Magnetization curves of an Ising model on the NbO net, with J₁, J₂, J₃ and J₄′

The infinite NbO net consists of the integer points (x, y, z) with one or two odd coordinates, with metric R² = x² + y² + z². Each site has a spin σ = ±1, and H = Σ J σᵢσⱼ, counting each pair once, with couplings labelled by symmetry class.

class | R² | example | pairs per site
1 | 1 | (1,0,0) to (1,1,0) | 2
2 | 2 | (1,0,0) to (0,1,0) | 4
3 | 3 | (1,1,0) to (0,0,1) | 4
4′ | 4 | (−1,0,0) to (1,0,0), no site at its midpoint | 1

Bound the least energy per site E₀ at each magnetization M from 0 to 1, for (J₁, J₂, J₃, J₄′) = (10, 4, −1, 2), (5, 5, 3, −3), (4, 2, 1, 1), (10, 5, 3, −3) and (8, 4, 3, 1).

With spatial averages M = ⟨σ⟩ and C = ⟨σᵢσⱼ⟩, the energy per site is E = 2J₁C₁ + 4J₂C₂ + 4J₃C₃ + J₄′C₄′. An inequality that holds in every state of a small cluster can be averaged over all the cluster's symmetry images. That makes it a linear constraint on these moments in any configuration, periodic or not. Below, a, b, c, … are the values on a cluster's sites, in order, and brackets give the classes of their pairs. Coexisting domains of two structures attain the chord between their points (M, E). Kanamori's method proves a chord to be E₀ by writing E minus the chord as a sum of nonnegative terms.

For (10, 4, −1, 2), E = 20C₁ + 16C₂ − 4C₃ + 2C₄′. A search of periodic cells suggests these structures, with moments (M, C₁, C₂, C₃, C₄′):
I: σ = +1 only where y + z ≡ 0 mod 2 (3-site cell); (−1/3, −1/3, −1/3, 1, 1); E = −14
II: σ = −1 only where x + z ≡ 0 mod 2 (3-site cell); (1/3, −1/3, −1/3, 1, 1); E = −14
III: σ = +1 everywhere; (1, 1, 1, 1, 1); E = 34

On the triangle a (−1,0,0), b (1,0,0), c (0,1,1) [ac, bc in class 3; ab in 4′], ⟨(a+b−c)²⟩ = 3 − 4C₃ + 2C₄′ ≥ 1, as the sum is odd, so L₁ = 1 − 2C₃ + C₄′ ≥ 0.
On the equilateral triangle a (1,0,0), b (0,1,0), c (0,0,1) [all pairs in class 2], (a+b+c)² ≥ 1 gives L₂ = 1 + 3C₂ ≥ 0.
On (1,0,0), (0,1,0), (1,1,0) [ac, bc in 1; ab in 2], (a+b+c)² ≥ 1 gives L₃ = 1 + 2C₁ + C₂ ≥ 0.
Chord I–II is exact, as E + 14 = 2L₁ + 2L₂ + 10L₃ ≥ 0.
On (1,0,0), (0,1,0) [in class 2], L₄ = ⟨(1−a)(1−b)⟩ = 1 − 2M + C₂ ≥ 0.
On (1,0,0), (1,1,0) [in class 1], L₅ = ⟨(1−a)(1−b)⟩ = 1 − 2M + C₁ ≥ 0.
Chord II–III is exact, as E − (72M − 38) = 2L₁ + 16L₄ + 20L₅ ≥ 0.

So in a field, with energy E − hM, M = 1/3 for 0 < h < 72 and M = 1 for h > 72. A linear program at fixed M also bounds E₀, starting from the range that the one-site moment leaves each term alone (Fréchet's inequalities). The table gives its bound at the M of II as larger clusters are admitted, and the gap there, relative to the 160/9 by which II beats a random arrangement with the same M, which has E = 34/9.

M | 1/3 | gap
each term alone (Fréchet) | −50/3 | 15%
plus L on ≤ 3 sites | −14 | 0

For (5, 5, 3, −3), E = 10C₁ + 20C₂ + 12C₃ − 3C₄′. The candidates are:
IV: σ = −1 only where y ≡ 0 mod 2 (6-site cell); (0, 1/3, −1/3, −1, 1); E = −55/3
V: σ = −1 only at (0,0,1), (0,1,1), with periods (2,0,0), (0,2,0), (0,0,2) (6-site cell); (1/3, 1/3, −1/3, −1/3, 1); E = −31/3
VI: σ = −1 only at (1,0,0), with periods (2,0,0), (0,2,0), (0,0,2) (6-site cell); (2/3, 1/3, 1/3, 1/3, 1); E = 11
III: M = 1, E = 39

On (1,1,0), (0,0,1) [in class 3], L₆ = ⟨(1−a)(1−b)⟩ = 1 − 2M + C₃ ≥ 0.
On the rectangle a (0,1,0), b (1,1,0), c (0,0,1), d (1,0,1) [ab, cd in 1; ac, bd in 2; ad, bc in 3], ⟨(a+b+c+d−1)²⟩ = 5 − 8M + 4C₁ + 4C₂ + 4C₃ ≥ 1, so L₇ = 1 − 2M + C₁ + C₂ + C₃ ≥ 0.
Chord IV–V is exact, as E − (24M − 55/3) = (10/3)L₂ + 2L₆ + 10L₇ + 3(1 − C₄′) ≥ 0.
On the octahedron a (1,0,0), b (0,1,0), c (1,1,0), d (0,0,1), e (1,0,1), f (0,1,1) [ac, ae, bc, bf, de, df in 1; ab, ad, bd, ce, cf, ef in 2; af, be, cd in 3], ⟨(a+b+c+d+e+f−3)²⟩ = 15 − 36M + 12C₁ + 12C₂ + 6C₃ ≥ 1, so L₈ = 7 − 18M + 6C₁ + 6C₂ + 3C₃ ≥ 0.
Chord V–VI is exact, as E − (64M − 95/3) = 10L₄ + 7L₆ + (5/3)L₈ + 3(1 − C₄′) ≥ 0.
Chord VI–III is exact, as E − (84M − 45) = 20L₄ + 10L₅ + 12L₆ + 3(1 − C₄′) ≥ 0.
So M = 0 for 0 < h < 24, M = 1/3 for 24 < h < 64, M = 2/3 for 64 < h < 84 and M = 1 for h > 84. At M = 0 the linear program's bound, with Fréchet's inequalities always kept, drops from −55/3 to −25 without L₂ and −25 without L₇. No other single L matters there.

For (4, 2, 1, 1), E = 8C₁ + 8C₂ + 4C₃ + C₄′. The candidates are:
VII: σ = −1 only at (1,0,0), (0,1,0), (3,1,0), (1,2,0), (0,0,1), (2,0,1), (2,1,1), (1,2,1), (0,3,1), (0,1,2), (1,1,2), (1,0,3), with periods (2,2,2), (2,−2,2), (−2,2,2) (24-site cell); (0, −1/2, 0, 0, −1); E = −5
VIII: σ = −1 only where x + 2y + z ≡ 1 mod 4 (6-site cell); (1/3, −1/3, 0, 1/3, −1/3); E = −5/3
IX: σ = −1 only at (0,0,1), (0,1,3), with periods (0,2,0), (2,0,2), (2,0,−2) (12-site cell); (2/3, 1/3, 1/3, 1/3, 1/3); E = 7
III: M = 1, E = 21

On (−1,0,0), (1,0,0) [in class 4′], L₉ = ⟨(1−a)(1−b)⟩ = 1 − 2M + C₄′ ≥ 0.
On the sites of L₈, ⟨(a+b+c+d+e+f−1)²⟩ = 7 − 12M + 12C₁ + 12C₂ + 6C₃ ≥ 1, so L₁₀ = 1 − 2M + 2C₁ + 2C₂ + C₃ ≥ 0.
Chord VII–VIII is exact, as E − (10M − 5) = L₉ + 4L₁₀ ≥ 0.
Chord VIII–IX is exact, as E − (26M − 31/3) = (4/3)L₈ + L₉ ≥ 0.
Chord IX–III is exact, as E − (42M − 21) = 8L₄ + 8L₅ + 4L₆ + L₉ ≥ 0.
So M = 0 for 0 < h < 10, M = 1/3 for 10 < h < 26, M = 2/3 for 26 < h < 42 and M = 1 for h > 42. At M = 0 the linear program's bound drops from −5 to −23/3 without L₁₀. No other single L matters there.

For (10, 5, 3, −3), E = 20C₁ + 20C₂ + 12C₃ − 3C₄′. The candidates are:
X: σ = −1 only where x + y + z ≡ 0 mod 2 (6-site cell); (0, −1, 1, −1, 1); E = −15
XI: σ = −1 only at (1,0,0), (0,1,0), with periods (2,0,0), (0,2,0), (0,0,2) (6-site cell); (1/3, −1/3, 1/3, −1/3, 1); E = −7
VI: M = 2/3, E = 43/3
III: M = 1, E = 49

Chord X–XI is exact, as E − (24M − 15) = 2L₆ + 10L₁₀ + 3(1 − C₄′) ≥ 0.
Chord XI–VI is exact, as E − (64M − 85/3) = 2L₆ + (10/3)L₈ + 3(1 − C₄′) ≥ 0.
Chord VI–III is exact, as E − (104M − 55) = 20L₄ + 20L₅ + 12L₆ + 3(1 − C₄′) ≥ 0.
So M = 0 for 0 < h < 24, M = 1/3 for 24 < h < 64, M = 2/3 for 64 < h < 104 and M = 1 for h > 104. At M = 0 the linear program's bound drops from −15 to −61/3 without L₁₀. No other single L matters there.

For (8, 4, 3, 1), E = 16C₁ + 16C₂ + 12C₃ + C₄′. The candidates are:
X: M = 0, E = −11
XII: σ = −1 only at (0,1,−1), (0,1,0), (0,0,1), (0,1,1), (0,1,2), (0,1,3), (0,1,4), (1,1,4), with periods (2,0,0), (0,2,0), (0,0,6) (18-site cell); (1/9, 1/3, −1/3, −7/9, 5/9); E = −79/9
XIII: σ = −1 only at (1,1,−2), (0,1,−1), (0,1,0), (0,3,0), (0,0,1), (0,2,1), (0,3,1), (0,1,2), (0,3,2), (0,1,3), (0,3,3), (0,1,4), (1,1,4), (0,1,5), with periods (2,2,0), (2,−2,0), (2,0,6) (36-site cell); (2/9, 1/9, −1/9, −5/9, 1/3); E = −19/3
XIV: σ = −1 only at (0,1,0), (0,0,1), (0,1,2), (0,1,3), with periods (0,2,0), (2,0,2), (2,0,−2) (12-site cell); (1/3, 0, 0, −1/3, 1/3); E = −11/3
XV: σ = −1 only at (0,3,−1), (0,1,0), (0,0,1), (0,2,1), (0,3,1), (0,1,2), (0,3,3), (0,1,4), (1,1,4), (1,3,4), with periods (2,2,0), (2,−2,0), (0,0,6) (36-site cell); (4/9, 1/9, 1/9, −1/9, −1/9); E = 19/9
IX: M = 2/3, E = 15
III: M = 1, E = 45

On the sites of L₁, (a+b+c)² ≥ 1 gives L₁₁ = 1 + 2C₃ + C₄′ ≥ 0.
Chord X–XII is exact, as E − (20M − 11) = 2L₆ + 8L₁₀ + L₁₁ ≥ 0.
On a (−1,0,−1), b (0,0,−1), c (0,1,−1), d (−1,−1,0), e (0,−1,0), f (−1,0,0), g (1,0,0), k (0,1,0), l (1,1,0), m (0,−1,1), o (0,0,1), p (1,0,1), add these lines, whose means follow the arrows:
  −12(a + c + d + l + m + p) − 13(b + e + f + g + k + o) → −150M
  5(ab + af + bc + ck + de + df + em + gl + gp + kl + mo + op) → 60C₁
  4(ac + ad + cl + dm + lp + mp) + 3(be + bf + bg + bk + ef + eg + eo + fk + fo + gk + go + ko) → 60C₂
  7(ae + ak + bd + bl + cf + cg + do + ep + fm + gm + kp + lo) → 84C₃
  5(bo + ek + fg) → 15C₄′
Over 2¹² states the least sum is −75, so L₁₂ = 25 − 50M + 20C₁ + 20C₂ + 28C₃ + 5C₄′ ≥ 0.
Chord XII–XIII is not proved: E − (22M − 79/7) = (6/7)L₆ + (46/7)L₁₀ + (2/7)L₁₁ + (1/7)L₁₂ ≥ 0 falls 4/63 short, at moments (1/7, −5/7, 5/7, −5/7, 3/7) for which no structure was found.
On the sites of L₁₂, add:
  −6(a + b + c + d + e + f + g + k + l + m + o + p) → −72M
  2(ab + af + bc + ck + de + df + em + gl + gp + kl + mo + op) → 24C₁
  2(ac + ad + cl + dm + lp + mp) + be + bf + bg + bk + ef + eg + eo + fk + fo + gk + go + ko → 24C₂
  3(ae + ak + bd + bl + cf + cg + do + ep + fm + gm + kp + lo) → 36C₃
  2(bo + ek + fg) → 6C₄′
Over 2¹² states the least sum is −34, so L₁₃ = 17 − 36M + 12C₁ + 12C₂ + 18C₃ + 3C₄′ ≥ 0.
Chord XIII–XIV is exact, as E − (24M − 35/3) = 6L₁₀ + (1/3)L₁₃ ≥ 0.
On a cluster of 15 sites, optimized weights (not listed), checked on all 2¹⁵ states, give L₁₄ = 19 − 46M + 14C₁ + 14C₂ + 13C₃ + 2C₄′ ≥ 0.
Chord XIV–XV is exact, as E − (52M − 21) = L₆ + (3/2)L₈ + (1/2)L₁₄ ≥ 0.
Chord XV–IX is exact, as E − (58M − 71/3) = 4L₆ + (8/3)L₈ + L₉ ≥ 0.
Chord IX–III is exact, as E − (90M − 45) = 16L₄ + 16L₅ + 12L₆ + L₉ ≥ 0.
So M = 0 for 0 < h < 20, M = 1/3 for 24 < h < 52, M = 4/9 for 52 < h < 58, M = 2/3 for 58 < h < 90 and M = 1 for h > 90. This leaves out the structures next to an unproved chord. At M = 0 the linear program's bound drops from −11 to −15 without L₁₀ and −57/5 without L₁₁. No other single L matters there.

The searches whose results were kept took 3 s.